Raising a lower bound a few operators at a time: one B–O σ bond and one O–H σ bond of metaboric acid with its B–O1–H angle at 140°

Metaboric acid (BHO₂, SMILES OB=O, with its heavy atoms numbered from the left), with its B–O1–H angle set to 140°. Bond lengths in Å: O1–B 1.30; O1–H 0.95. We keep 4 electrons in 4 delocalized RHF/cc-pVDZ orbitals, named by their main parts, and freeze the other 18. Filled in the mean field: 1 = σ(O1–H) + σ(O1–B), 2 = σ(O1–H) − σ(O1–B). Empty: 3 = σ*(O1–H) + σ*(O1–B), 4 = σ*(O1–H) − σ*(O1–B).

Let a_p and b_p remove an up and a down electron from orbital p, and E_pq = a_p†a_q + b_p†b_q. Then H = Σ h_pq E_pq + ½ Σ (pq|rs) (E_pq E_rs − δ_qr E_ps) is defined by these rounded integrals, with h_pq = h_qp and (pq|rs) = (qp|rs) = (rs|pq). Any others are set to zero. That can drop small repulsion integrals, apart from their mean field, which we add to h. With that and the rounding, this H is only a model of the active space. Energies are in millihartree.
h11 = −3383, h22 = −2766, h33 = −1611, h44 = −1553, h12 = −4, h13 = −382, h14 = 82, h23 = −63, h24 = −394, h34 = −77
(11|11) = 788, (11|22) = 685, (11|33) = 548, (11|44) = 610, (22|22) = 692, (22|33) = 524, (22|44) = 607, (33|33) = 468, (33|44) = 492, (44|44) = 579
(12|12) = 154, (13|13) = 97, (14|14) = 51, (23|23) = 64, (24|24) = 138, (34|34) = 119
(11|12) = −16, (11|13) = 156, (11|14) = −36, (11|23) = 30, (11|24) = 147, (11|34) = 3, (22|12) = 20, (22|13) = 97, (22|14) = −34, (22|23) = 9, (22|24) = 128, (22|34) = 47, (33|12) = 28, (33|13) = 62, (33|14) = −19, (33|23) = −8, (33|24) = 42, (33|34) = 45, (44|12) = −8, (44|13) = 79, (44|14) = −35, (44|23) = 6, (44|24) = 108, (44|34) = 26
(12|13) = 7, (12|14) = 27, (12|23) = −31, (12|24) = −21, (12|34) = 107, (13|14) = −12, (13|23) = 22, (13|24) = 90, (14|23) = 36, (14|24) = −17, (14|34) = −10, (23|24) = 34, (23|34) = −56, (24|34) = −15

E₀ is the lowest energy of this finite-basis H for 4 electrons with total spin 0. ⟨H⟩ is linear in the moments γ_pq = ⟨E_pq⟩ and Γ(pq|rs) = ⟨E_pq E_rs⟩ − δ_qr γ_ps, the spin-free one- and two-electron reduced density matrices (RDMs). As H is real, we can take the state to be real, with γ_pq = γ_qp and Γ(pq|rs) = Γ(rs|pq) = Γ(qp|sr). Minimizing ⟨H⟩ over all values of the moments that meet a chosen set of necessary conditions is a semidefinite program, and gives a lower bound (the variational 2-RDM method, or bootstrap).

Our operators are the excitations E_pq, the triplet excitations M_pq = √6 b_p†a_q, the singlet pairs S_pq = b_q a_p + b_p a_q, the triplet pairs T_pq = √6 a_q a_p, the hole pairs S† and T†, and c_p = √2 a_p and c†. The square roots only clear fractions. Averaging a state over all directions of its spin leaves γ and Γ unchanged, so we always do so, for trial states too. Then γ and Γ determine the averages of our operators' products. Normal ordering gives
⟨E_pq†E_rs⟩ = δ_pr γ_qs + Γ(qp|rs)
⟨M_pq†M_rs⟩ = 3δ_pr γ_qs − Γ(qp|rs) − 2Γ(qs|rp)
⟨S_pq†S_rs⟩ = Γ(pr|qs) + Γ(ps|qr)
For holes, add 2δ_pq w_rs + 2δ_rs w_pq − δ_ps w_rq − δ_rq w_ps to each Γ(pq|rs), where w = δ − γ.

The N-representability conditions that we impose are:
- Sum rules, two for the number of electrons and one for the total spin: Σ γ_pp = 4, Σ_r Γ(pq|rr) = 3γ_pq and Σ_r Γ(pr|rq) = 0.
- Box bounds: 0 ≤ γ_pp ≤ 2, 0 ≤ Γ(pp|qq) ≤ 4, and any other γ is within ±1 and Γ within ±2.
- ⟨A†A⟩ ≥ 0 for each single operator A above.
- The square O†O has ⟨O†O⟩ ≥ 0 for every real combination O of the operators in a chosen basis, so that their moment matrix ⟨A†B⟩ is positive semidefinite. It has a block for each type of operator, and the constant 1 counts as type E. Complete blocks give the P (S, T), Q (S†, T†) and G (E, M) conditions.

This H is small enough to diagonalize, so we do that first. To make a trial state, we take the main kets of the exact lowest state, and optimize and round their amplitudes. This trial state, which we don't normalize, gives an upper bound. In its kets, pq creates the singlet pair a_p†b_q† + a_q†b_p†, and pp creates a_p†b_p†.
ψ = 500|11 22⟩ − 30|11 44⟩ − 19|11 33⟩ − 17|22 33⟩ − 9|11 34⟩ + 9|12 34⟩ − 9|13 24⟩ − 8|22 44⟩ + 5|12 33⟩ − 3|12 44⟩ − 2|11 24⟩ − 2|13 22⟩ + 2|22 34⟩ + 2|33 44⟩ − |24 33⟩
Its energy is U ≈ −8412.496, and its correlation energy, counted from its first ket, is 26. The orbitals hold 1.99, 1.98, 0.01 and 0.01 electrons, each rounded separately. By the gap we mean U minus the lower bound, and by a gain or loss a rise or fall of the lower bound. We also solve with complete blocks beforehand, and use that bound and E₀ to judge our progress and decide when to stop.

We start with the operators that come nearest to annihilating ψ, those whose ⟨A†A⟩ in ψ is under 0.5 times its average over all states with this number and spin:
Block E: all but the constant, E11, E22, E31, E32, E41 and E42
Block M: all but M31, M32, M41 and M42
Block S: all but S11, S12 and S22
Block S†: all but S33†, S34† and S44†
Block T: all but T12
Block T†: all but T34†
Block c: c3, c4
Block c†: c1†, c2†
The bound is then −9938.

At each step we look for single operators or small groups that would rule out the current minimizer, and shortlist them, mainly by cheap estimates that use ψ. We try each candidate by solving again, and keep the one that raises the bound most per operator. Those that we show or work through are picked afterwards: the winner, and a sample that favours large gains and violations. Choices are made before rounding, and ties or very near ties are broken arbitrarily. Gains, losses and computed bounds follow from the rounded gaps, so a very small gain or loss shows as zero. Moments, matrix entries, weights and other diagnostics are each rounded from unrounded values, so they can disagree in the last digits, or show as zero when small. Numbers are computed in floating point unless they are called proved. Proved bounds are rounded outwards, and the windows between them come from the printed numbers, as do percentages. By the minimizer we mean the optimal moments, taken near their analytic centre if they aren't unique.

In tables, O combines the new operators, and perhaps some already in the basis, so that its square has a negative average at the minimizer.

Steps 1 and 2, showing only what we keep:
step | gap | add | O | ⟨O†O⟩ | in ψ | gain
1 | 1526 | E42 | E13 − E14 + E42 | −6.0 | 1.8 | 804
2 | 722 | M31 | M14 − M23 + M31 | −18 | 5.8 | 461

The dual solution is a certificate: it writes ⟨H⟩ as the bound plus nonnegative terms, such as weighted squares. A term's slack is its value in ψ, so the slacks add up to the gap and show where the bound, or ψ, falls short. In a tight certificate, an operator's square can therefore have a large weight only if the operator nearly annihilates ψ. A certificate's split into squares isn't unique, so squares that we quote in different places can come from different splits.

Step 3. The gap is 260.5. We try 17 candidates, and show 7.
Slack in each block or other part of the certificate, leaving out any that rounds to zero: box bounds 224, E 18, M 18, S† 1.
Terms with most slack, taking at most one from each block: 64(2 + Γ(23|23)) has 123; 51(2 + Γ(14|14)) has 100.
(a) The minimizer has Γ(23|23) = −2 (−0.08 in ψ; coefficient 64 in ⟨H⟩, counting every term with this moment), γ22 = 1.97, γ33 = 0.03, Γ(22|22) = 1.95 and Γ(33|33) = 0.01. For O = S22† + 0.6 S33†,
⟨O†O⟩ = [4 − 4γ22 + 2Γ(22|22)] + 0.36[4 − 4γ33 + 2Γ(33|33)] + 2.4Γ(23|23) = 0.02 + 1.40 − 4.80 = −3.38, against 1.3 in ψ.
Adding S33† would constrain Γ(23|23), whose box-bound term has slack 123. It gains 120.9.
(b) The minimizer has Γ(14|14) = −2 (−0.03 in ψ; coefficient 51 in ⟨H⟩), γ11 = 1.98, γ44 = 0.02, Γ(11|44) = 0.04 and Γ(14|41) = −0.02. For O = M14 − 0.6 M41,
⟨O†O⟩ = [3γ44 − 2Γ(11|44) − Γ(14|41)] + 0.36[3γ11 − 2Γ(11|44) − Γ(14|41)] + 3.6Γ(14|14) = 0.00 + 2.12 − 7.20 = −5.08, against 2.0 in ψ.
Adding M41 would constrain Γ(14|14), whose box-bound term has slack 100. It gains 106.2.
(c) For O = E14 + 0.6 E41,
⟨O†O⟩ = [γ44 + Γ(14|41)] + 0.36[γ11 + Γ(14|41)] + 1.2Γ(14|14) = 0.00 + 0.71 − 2.40 = −1.69, against 0.68 in ψ.
Adding E41 would constrain Γ(14|14), whose box-bound term has slack 100. It gains 102.6.
Gains from other candidates: E32 → 130.8; M32 → 135.2; S11 → 96.2; S22 → 127.5.
We keep M32.

Step 4. The gap is 125.3. We try 16 candidates, and show 5.
(a) The minimizer has Γ(14|14) = −2 (−0.03 in ψ; coefficient 51 in ⟨H⟩), γ11 = 1.98, γ44 = 0.02, Γ(11|44) = 0.03 and Γ(14|41) = −0.02. For O = M14 − 0.6 M41,
⟨O†O⟩ = [3γ44 − 2Γ(11|44) − Γ(14|41)] + 0.36[3γ11 − 2Γ(11|44) − Γ(14|41)] + 3.6Γ(14|14) = 0.02 + 2.12 − 7.20 = −5.06, against 2.0 in ψ.
Adding M41 would constrain Γ(14|14), whose box-bound term has slack 100. It gains 103.6.
(b) For O = E14 + 0.6 E41,
⟨O†O⟩ = [γ44 + Γ(14|41)] + 0.36[γ11 + Γ(14|41)] + 1.2Γ(14|14) = 0.00 + 0.71 − 2.40 = −1.69, against 0.68 in ψ.
Adding E41 would constrain Γ(14|14), whose box-bound term has slack 100. It gains 99.9.
(c) The minimizer has Γ(11|11) = 1.98 and Γ(44|44) = 0.01. For O = S11† + 0.6 S44†,
⟨O†O⟩ = [4 − 4γ11 + 2Γ(11|11)] + 0.36[4 − 4γ44 + 2Γ(44|44)] + 2.4Γ(14|14) = 0.04 + 1.42 − 4.80 = −3.34, against 1.4 in ψ.
Adding S44† would constrain Γ(14|14), whose box-bound term has slack 100. It gains 99.7.
Gains from other candidates: M42 → 10.9; S11 → 95.7.
We keep M41.

If a square averages to −v at the minimizer, forcing it up to zero should raise the bound by about kv²/2, where k is its stiffness. A new operator often gains more than that, since it allows other squares too. One extra solve gives the stiffness of every square: 1/k = gᵀ(∇²Φ)⁻¹g, where g is the gradient of that average with respect to the independent moments, and Φ = −μ Σ log det is the interior-point solver's barrier, summed over the blocks and scalar inequalities, at the central path's point with μ = gap/200. These estimates can be a poor guide, so we leave them out at steps where box bounds account for much of the gap, and out of a step's table, or its set of worked examples, if that has an estimate far above the gap.

Step 5. The gap is 21.73. We try 16 candidates, and show 8.
Slack by part: E 11.8, M 9.0, S 0.1, S† 0.6, T 0.1, T† 0.1.
Terms with most slack: the square of E24 + 0.64 E13 + 0.26 E23 + 0.19 E42 + … with weight 371 has 11; the square of M13 + 0.81 M24 + 0.17 M44 + 0.17 M23 + … with weight 128 has 7.
(a) The minimizer has Γ(24|24) = −0.24 (−0.12 in ψ; coefficient 138 in ⟨H⟩), γ22 = 1.98, γ44 = 0.021, Γ(22|44) = 0.016 and Γ(24|42) = 0.012. For O = M24 − 0.1 M42,
⟨O†O⟩ = [3γ44 − 2Γ(22|44) − Γ(24|42)] + 0.01[3γ22 − 2Γ(22|44) − Γ(24|42)] + 0.6Γ(24|24) = 0.019 + 0.059 − 0.144 = −0.066, against 0.014 in ψ.
Adding M42 would give the enlarged matrix the lowest eigenvalue −0.10, whose eigenvector's square has stiffness 1200, which suggests a gain of 6.0. It gains 10.01.
(b) The minimizer has Γ(22|22) = 1.96 and Γ(44|44) = 0.005. For O = S44 + 0.1 S22,
⟨O†O⟩ = 2Γ(44|44) + 0.02Γ(22|22) + 0.4Γ(24|24) = 0.010 + 0.039 − 0.096 = −0.047, against 0.0076 in ψ.
Adding S22 would give eigenvalue −0.058 and stiffness 2000, so we expect 3.4. It gains 5.72.
(c) The minimizer has Γ(13|13) = −0.15 (−0.07 in ψ; coefficient 97 in ⟨H⟩) and Γ(11|11) = 1.980 (1.989 in ψ). For A = S11†, B = S22† and C = S33†,
⟨A†A⟩ = 4 − 4γ11 + 2Γ(11|11) = 0.0219
⟨A†B⟩ = 2Γ(12|12) = 0.0078, ⟨B†B⟩ = 4 − 4γ22 + 2Γ(22|22) = 0.018
⟨A†C⟩ = 2Γ(13|13) = −0.299, ⟨B†C⟩ = 2Γ(23|23) = −0.210, ⟨C†C⟩ = 4 − 4γ33 + 2Γ(33|33) = 3.95
So O = A + 0.6B + 0.1C has ⟨O†O⟩ = −0.0078, against 0.019 in ψ.
Adding S33† would give eigenvalue −0.0062 and stiffness 3200, so we expect 0.06. It gains 0.08.
Gains from other candidates: E31 → 6.29; S12 → 0.12; S33† and S34† → 1.84; S34† → 0.16; S44† → 3.34.
We keep M42. To see why M24 and M42 go together, note that M24|11 44⟩ = −M42|11 22⟩. These kets have amplitudes −30 and 500 in ψ, so they cancel in M24 − 0.06 M42. Its square averages to 0.0041 in ψ, against 0.026 for M24 alone. The new certificate has M42 in the square of M24 + 0.45 M23 + 0.35 M13 − 0.09 M42 + …, with weight 176, and its cross terms with M42 supply 91 of the coefficient 138 of Γ(24|24) in ⟨H⟩.

Step 6. The gap is 11.72. We try 16 candidates, and show 9.
Slack by part: E 5.2, M 4.2, S 0.5, S† 0.8, T 0.5, T† 0.5.
Terms with most slack: the square of E13 + 0.48 E24 − 0.34 E14 − 0.19 E33 + … with weight 368 has 4.8; the square of M13 − 0.25 M14 + 0.12 M22 − 0.08 M31 + … with weight 195 has 2.1.
The minimizer has Γ(13|13) = −0.14 (−0.07 in ψ; coefficient 97 in ⟨H⟩) and Γ(11|11) = 1.979 (1.989 in ψ). For A = S11†, B = S22†, C = S33† and D = S44†,
⟨A†A⟩ = 4 − 4γ11 + 2Γ(11|11) = 0.021
⟨A†B⟩ = 2Γ(12|12) = 0.0058, ⟨B†B⟩ = 4 − 4γ22 + 2Γ(22|22) = 0.025
⟨A†C⟩ = 2Γ(13|13) = −0.283, ⟨B†C⟩ = 2Γ(23|23) = −0.125, ⟨C†C⟩ = 4 − 4γ33 + 2Γ(33|33) = 3.96
⟨A†D⟩ = 2Γ(14|14) = −0.116, ⟨B†D⟩ = 2Γ(24|24) = −0.283, ⟨C†D⟩ = 2Γ(34|34) = 0.00, ⟨D†D⟩ = 4 − 4γ44 + 2Γ(44|44) = 3.96
So O = A + 0.9B + 0.1C + 0.1D has ⟨O†O⟩ = −0.022, against 0.0089 in ψ.
Adding S33† and S44† would give eigenvalue −0.013 and stiffness 4900, so we expect 0.41. They gain 0.53, and separately they gain 0.02 and 0.06.
Other candidates:
add | lowest eigenvector of the enlarged matrix | eigenvalue −v | eigenvector's square in ψ | k | kv²/2 | gain
1 | 0.8 E13 + 0.5 E24 − 0.2 E33 + 0.04 + … | −0.0013 | 0.011 | 130000 | 0.11 | 0.30
E11 | 0.8 E13 + 0.5 E24 − 0.2 E14 + 0.018 E11 + … | −0.0013 | 0.011 | 120000 | 0.10 | 0.30
E31 | 0.7 E24 + 0.7 E13 + 0.1 E31 + 0.1 E42 + … | −0.025 | 0.010 | 22000 | 6.9 | 7.69
E32 | 0.7 E13 + 0.5 E24 − 0.3 E14 + 0.04 E32 + … | −0.0026 | 0.010 | 110000 | 0.37 | 0.67
E41 | 0.8 E13 + 0.4 E24 − 0.4 E14 − 0.03 E41 + … | −0.0015 | 0.011 | 170000 | 0.19 | 0.42
S11 | 0.8 S33 − 0.4 S34 + 0.3 S24 + 0.07 S11 + … | −0.0025 | 0.0093 | 11000 | 0.03 | 0.06
S11, S22 | 0.7 S44 + 0.7 S33 + 0.2 S24 + 0.1 S13 + … | −0.014 | 0.0054 | 3400 | 0.33 | 0.48
S44† | 0.6 S22† − 0.6 S24† − 0.5 S13† + 0.05 S44† + … | −0.0014 | 0.0047 | 22000 | 0.02 | 0.06
We keep E31. Note that E24|13 24⟩ = 2 E31|11 22⟩ and E24|12 34⟩ = −E31|11 22⟩. In ψ, |13 24⟩, |12 34⟩ and |11 22⟩ have amplitudes −9, 9 and 500, so they cancel in E24 + 0.054 E31. Its square averages to 0.0079 in ψ, against 0.014 for E24 alone. The new certificate has E31 in the square of E24 + 0.91 E13 − 0.29 E14 + 0.1 E31 + …, with weight 247, and its cross terms with E31 supply 50 of the coefficient 180 of Γ(13|24) in ⟨H⟩.

Step 7. The gap is 4.03. We try 17 candidates.
As a check, we then solve for each operator not yet in block E, with these gains: the constant → 0.37; E11 → 0.37; E22 → 0.37; E32 → 0.93; E41 → 0.52.
And for each not yet in block S: S11 → 0.06; S12 → 0.01; S22 → 0.03.
And for each not yet in block S†: S33† → 0.07; S34† → 0.00; S44† → 0.06.
And for each not yet in block T: T12 → 0.02.
And for each not yet in block T†: T34† → 0.02.
The best of these is also the best of our candidates. We keep E32. Note that E23|11 33⟩ = E32|11 22⟩. These kets have amplitudes −19 and 500 in ψ, so they cancel in E23 + 0.038 E32. Its square averages to 0.00087 in ψ, against 0.0037 for E23 alone.

Step 8. The gap is 3.10. We try 13 candidates, and show 6.
Terms with most slack: the square of M44 − 0.75 M24 + 0.65 M33 + 0.5 M14 + … with weight 53 has 0.5; the square of S14† − 0.93 S24† − 0.82 S13† − 0.27 S11† + … with weight 61 has 0.41.
add | eigenvector | −v | in ψ | k | kv²/2 | gain
E22 | 0.7 E24 + 0.6 E13 + 0.3 E23 + 0.03 E22 + … | −0.0034 | 0.0026 | 44000 | 0.25 | 0.54
E11 | 0.7 E24 + 0.6 E13 + 0.3 E23 + 0.03 E11 + … | −0.0034 | 0.0026 | 44000 | 0.25 | 0.54
E41 | 0.9 E14 − 0.3 E24 − 0.3 E13 + 0.04 E41 + … | −0.0019 | 0.0010 | 210000 | 0.38 | 0.36
S11 | 0.8 S33 − 0.4 S34 + 0.2 S44 + 0.06 S11 + … | −0.0022 | 0.0083 | 12000 | 0.03 | 0.04
S11, S22 | 0.7 S44 + 0.7 S33 + 0.1 S24 + 0.1 S13 + … | −0.020 | 0.0046 | 3100 | 0.62 | 0.53
S33†, S44† | 0.7 S11† + 0.7 S22† − 0.08 S24† + 0.08 S44† + … | −0.020 | 0.0041 | 3700 | 0.74 | 0.75
We keep E22, which counts the electrons in σ(O1–H) − σ(O1–B).

Step 9. The gap is 2.559. We try 13 candidates, and show 6.
Slack by part: E 0.41, M 1.46, S 0.02, S† 0.46, T 0.10, T† 0.11.
(a) The minimizer has Γ(14|14) = −0.077 (−0.03 in ψ; coefficient 51 in ⟨H⟩), Γ(13|13) = −0.111 (−0.07 in ψ; coefficient 97 in ⟨H⟩), Γ(24|24) = −0.140 (−0.119 in ψ; coefficient 138 in ⟨H⟩), Γ(11|11) = 1.99, Γ(12|12) = 0.00, Γ(22|22) = 1.98, Γ(23|23) = −0.086, Γ(33|33) = 0.007, Γ(34|34) = 0.0035 and Γ(44|44) = 0.010. For O = S33 + S44 + 0.1 S11 + 0.1 S22,
⟨O†O⟩ = 2Γ(33|33) + 2Γ(44|44) + 0.02Γ(11|11) + 0.02Γ(22|22) + 4Γ(34|34) + 0.4Γ(13|13) + 0.4Γ(23|23) + 0.4Γ(14|14) + 0.4Γ(24|24) + 0.04Γ(12|12) = 0.113 (diagonal) − 0.152 (cross terms) = −0.039, against 0.010 in ψ.
Adding S11 and S22 would give eigenvalue −0.019 and stiffness 2400, so we expect 0.43. They gain 0.354, and separately they gain 0.009 and 0.027.
(b) The minimizer has γ11 = 1.99, γ44 = 0.0133 and Γ(14|41) = −0.0116. For O = E14 + 0.04 E41,
⟨O†O⟩ = [γ44 + Γ(14|41)] + 0.0016[γ11 + Γ(14|41)] + 0.08Γ(14|14) = 0.00170 + 0.00317 − 0.00616 = −0.00129, against 0.0013 in ψ.
Adding E41 would give eigenvalue −0.0019 and stiffness 200000, so we expect 0.36. It gains 0.322.
Gains from other candidates: E11 → 0.119; S22 → 0.027; S33† and S44† → 0.888; S44† → 0.066.
We keep S33† and S44†. Note that S11†|22 33⟩ = S33†|11 22⟩. These kets have amplitudes −17 and 500 in ψ, so they cancel in S11† + 0.034 S33†. Its square averages to 0.0012 in ψ, against 0.0058 for S11† alone. The new certificate has S33† in the square of S11† + 0.59 S22† − 0.34 S12† + 0.06 S33† + …, with weight 62, and its cross terms with S33† supply 16 of the coefficient 97 of Γ(13|13) in ⟨H⟩.

Step 10. The gap is 1.671. We try 10 candidates, and show 7.
Slack by part: E 0.65, M 0.61, S 0.02, S† 0.29, T 0.05, T† 0.05.
(a) The minimizer has Γ(14|14) = −0.064 (−0.032 in ψ; coefficient 51 in ⟨H⟩), γ11 = 1.99, γ44 = 0.0127 and Γ(14|41) = −0.0122. For O = E14 + 0.03 E41,
⟨O†O⟩ = [γ44 + Γ(14|41)] + 0.0009[γ11 + Γ(14|41)] + 0.06Γ(14|14) = 0.00050 + 0.00178 − 0.00384 = −0.00156, against 0.00052 in ψ.
Adding E41 would give eigenvalue −0.0021 and stiffness 280000, so we expect 0.62. It gains 0.633.
(b) The minimizer has Γ(34|34) = 0.0003 (0.005 in ψ; coefficient 119 in ⟨H⟩), Γ(13|13) = −0.089 (−0.068 in ψ; coefficient 97 in ⟨H⟩), Γ(11|11) = 1.99, Γ(12|12) = 0.01, Γ(22|22) = 1.98, Γ(23|23) = −0.079, Γ(24|24) = −0.124, Γ(33|33) = 0.004 and Γ(44|44) = 0.006. For O = S33 + S44 + 0.1 S11 + 0.1 S22,
⟨O†O⟩ = 2Γ(33|33) + 2Γ(44|44) + 0.02Γ(11|11) + 0.02Γ(22|22) + 4Γ(34|34) + 0.4Γ(13|13) + 0.4Γ(23|23) + 0.4Γ(14|14) + 0.4Γ(24|24) + 0.04Γ(12|12) = 0.099 (diagonal) − 0.141 (cross terms) = −0.042, against 0.010 in ψ.
Adding S11 and S22 would give eigenvalue −0.022 and stiffness 4200, so we expect 1.0. They gain 0.382, and separately they gain 0.117 and 0.163.
Gains from other candidates: the constant → 0.256; E11 → 0.256; S11 → 0.117; S22 → 0.163; S34† → 0.147.
We keep E41. Note that E14|22 44⟩ = E41|11 22⟩. These kets have amplitudes −8 and 500 in ψ, so they cancel in E14 + 0.016 E41. Its square averages to 0.00013 in ψ, against 0.00065 for E14 alone.

Step 11. The gap is 1.038. We try 8 candidates, and show 5.
Slack by part: E 0.56, M 0.31, S† 0.09, T 0.04, T† 0.04.
Terms with most slack: the square of E12 + 0.6 E34 + 0.34 E43 − 0.24 E23 + … with weight 325 has 0.34; the square of M43 − 0.52 M12 + 0.5 M23 − 0.45 M24 + … with weight 8.3 has 0.20.
add | eigenvector | −v | in ψ | k | kv²/2 | gain
1 | 0.5 E12 + 0.4 E34 + 0.3 E43 − 0.5 + … | −0.00068 | 0.00070 | 480000 | 0.11 | 0.209
E11 | 0.5 E34 + 0.5 E12 + 0.4 E43 − 0.3 E11 + … | −0.0014 | 0.0019 | 83000 | 0.081 | 0.209
S11, S22 | 0.7 S44 + 0.7 S33 + 0.07 S22 + 0.05 S11 + … | −0.022 | 0.0008 | 4900 | 1.2 | 0.363
S22 | 0.8 S44 + 0.6 S33 + 0.08 S22 − 0.05 S13 + … | −0.014 | 0.0043 | 6700 | 0.66 | 0.203
S34† | 0.8 S12† + 0.4 S22† − 0.4 S11† + 0.06 S34† + … | −0.0019 | 0.00010 | 21000 | 0.038 | 0.068
We keep the constant.

Step 12. The gap is 0.829. We try 7 candidates, and show 4.
(a) The minimizer has Γ(34|34) = 0.0007 (0.005 in ψ; coefficient 119 in ⟨H⟩), Γ(13|13) = −0.088 (−0.068 in ψ; coefficient 97 in ⟨H⟩), Γ(44|44) = 0.004 (0.008 in ψ), Γ(11|11) = 1.99, Γ(12|12) = 0.01, Γ(14|14) = −0.048, Γ(22|22) = 1.98, Γ(23|23) = −0.082, Γ(24|24) = −0.126 and Γ(33|33) = 0.003. For O = S33 + S44 + 0.1 S11 + 0.1 S22,
⟨O†O⟩ = 2Γ(33|33) + 2Γ(44|44) + 0.02Γ(11|11) + 0.02Γ(22|22) + 4Γ(34|34) + 0.4Γ(13|13) + 0.4Γ(23|23) + 0.4Γ(14|14) + 0.4Γ(24|24) + 0.04Γ(12|12) = 0.093 (diagonal) − 0.134 (cross terms) = −0.041, against 0.010 in ψ.
Adding S11 and S22 would give eigenvalue −0.022 and stiffness 3800, so we expect 0.92, except that a gain can't exceed the gap. They gain 0.308, and separately they gain 0.102 and 0.186.
(b) For O = S44 + 0.7 S33 + 0.1 S22,
⟨O†O⟩ = 2Γ(44|44) + 0.98Γ(33|33) + 0.02Γ(22|22) + 2.8Γ(34|34) + 0.4Γ(24|24) + 0.28Γ(23|23) = 0.008 + 0.003 + 0.040 + 0.002 − 0.050 − 0.023 = −0.020, against 0.0070 in ψ.
Adding S22 would give eigenvalue −0.014 and stiffness 4700, so we expect 0.46. It gains 0.186.
Gains from other candidates: S11 → 0.102; S34† → 0.054.
We keep S22, which takes a singlet pair from σ(O1–H) − σ(O1–B). The new certificate has S22 in the square of S44 + 0.21 S24 + 0.15 S13 + 0.07 S22 + …, with weight 25.

With 13 operators added, the bound is −8413.139 and the gap is 0.643. We stop here, because little is left to gain in this way.

To judge what completing one block would gain, we can add up kv²/2 over the negative eigenvectors that it would have at the last minimizer:
block | lowest eigenvalue | Σ kv²/2 | gain
E | 0 | 0 | 0.000
S | −0.0073 | 0.31 | 0.194
S† | −0.00062 | 0.024 | 0.031
T | −0.0000019 | 0 | 0.000
T† | −0.0000019 | 0 | 0.000
Completing every block, which gives all of P, Q and G, would leave a gap of 0.372. Adding the T1 and T2 conditions as well, ⟨O†O + OO†⟩ ≥ 0 for every cubic O, would leave 0.038.

The sum-of-squares certificate for the conditions that we chose, rounded to rational numbers and verified in exact arithmetic, proves E₀ ≥ −8413.139. These are some of its main squares:
weight | operator | slack
446 | E24 + 0.53 E13 − 0.2 E14 + 0.13 E23 + … | 0.08
417 | E12 + 0.67 E34 + 0.39 E43 − 0.41 + … | 0.26
221 | E13 + 0.11 E23 − 0.06 E44 + 0.05 E42 + … | 0.05
77 | M13 + 0.97 M24 + 0.19 M33 + 0.16 M23 + … | 0.02
63 | M23 + 0.85 M14 + 0.22 M43 + 0.16 M34 + … | 0.02
62 | S11† + 0.78 S22† − 0.46 S12† + 0.26 S13† + … | 0.06
Since E24 takes an electron from the nearly empty orbital 4, it nearly annihilates ψ, and its square averages to only 0.014 there.

With the trial state, we have proved −8413.139 ≤ E₀ ≤ −8412.495, a window of 0.644, or 2.5% of ψ's correlation energy. Our earlier diagonalization gave E₀ ≈ −8412.533, so the lower bound is off by 0.606 and the upper by 0.038.